Jaynes–Cummings–Hubbard model on the simple cubic lattice at filling 2

Each site of the infinite simple cubic lattice holds any number of photons a, and one two-level atom with lowering operator σ, so that n = a†a + σ†σ counts excitations. A site has 6 neighbours.
H = −Σ_⟨ij⟩ K_ij + Σ u_i, with K_ij = a_i†a_j + h.c. and u = −60σ†σ − 60(a†σ + σ†a).
Bound e, the lowest energy per site at mean density ⟨n⟩ = 2.

Bounds and percentage ranges are rounded outwards (lower ends down, upper ends up), and the tail's coefficients down. Gaps and other percentages come from the printed numbers.

Anderson's bound writes H as a sum of overlapping cluster Hamiltonians h, each at least its lowest level. A chemical potential handles the density: replacing u by v = u + 26n shifts e by 52. Each h conserves N = Σ n, so small N can be diagonalized (levels at or near the minimum are rounded down, to certified floors). For the tail of large N, h is bounded by a sum of one-site floors, since ±K_ij ≤ n_i + n_j, and a tangent to the lower polariton, −30 − √(900 + 3600n), gives u ≥ −6615/68 − (240/17)n.
A bond has h = −K₁₂ + (1/6)(v₁ + v₂). For N = 0…7 the lowest levels are 0, −12.133, −23.751, −24.494, −24.7617, −24.652, −24.259, −23.643. For whole n the floor is (50/51)n − 16.214 ≥ 0.96n − 16.214 on each end, so h ≥ 0.96N − 32.428, which is at least −24.748 from N = 8 on. So e ≥ −52 + 3 × (−24.7617) ≥ −126.286.

Trial states bound e from above. The best Gutzwiller product of one-site states that was found has probabilities P(0), P(1), … ≈ 0.001, 0.296, 0.458, 0.199, 0.041, 0.005, <0.001, … with |⟨a⟩| = 1.08 and |⟨σ⟩| = 0.36. From its unrounded amplitudes, on-site energy −118.376 and hopping −7.029 give e ≤ −125.405. Products of clusters of 2 sites, holding 1/6 of the bonds, give −125.412. Those of 3 sites, holding 2/9 of the bonds, give −125.414.

In the table, a cluster's bonds first have equal weights within a class, each with its share of its ends. Then each u, n and bond gets its own weight. The chemical potential is optimized for every entry. Sectors up to the listed N are certified one by one, on symmetric states, which hold the lowest level by Perron–Frobenius. Gaps from the reweighted bounds to −125.414 are relative to T = 7.03, the size of the hopping energy in the cluster product.
clusters | sites | N ≤ | states in the largest sector | e ≥ (equal) | e ≥ (reweighted) | gap | seconds
bonds | 2 | 18 | 37 | −126.286 | −126.286 | 12% | 0.07
pairs of adjacent bonds | 3 | 19 | 742 | −125.970 | −125.964 | 7.8% | 2
4-rings | 4 | 16 | 1517 | −125.827 | −125.827 | 5.9% | 0.6

At the optimum the 4-site cluster has N = 8, and P(n) ≈ 0.001, 0.257, 0.510, 0.207, 0.024, 0.001, <0.001, …, against 0.001, 0.295, 0.459, 0.200, 0.040, 0.005, <0.001, … in the cluster product. Thus −125.827 ≤ e ≤ −125.414, and the Gutzwiller bound is too high by 0.12% to 6.1% of T.

With the hopping scaled by s, using reweighted 4-rings:
s | e ≥ | Gutzwiller e ≤
1/4 | −120.740 | −120.479
1/2 | −122.312 | −121.988
3/4 | −124.042 | −123.666
5/4 | −127.642 | −127.176
3/2 | −129.479 | −128.971
2 | −133.206 | −132.612
As e is concave in s, the true hopping energy at s = 1 is at least (−133.206 + 125.414)/1 = −7.792 and at most (−125.414 + 120.74)/0.75 = −6.232.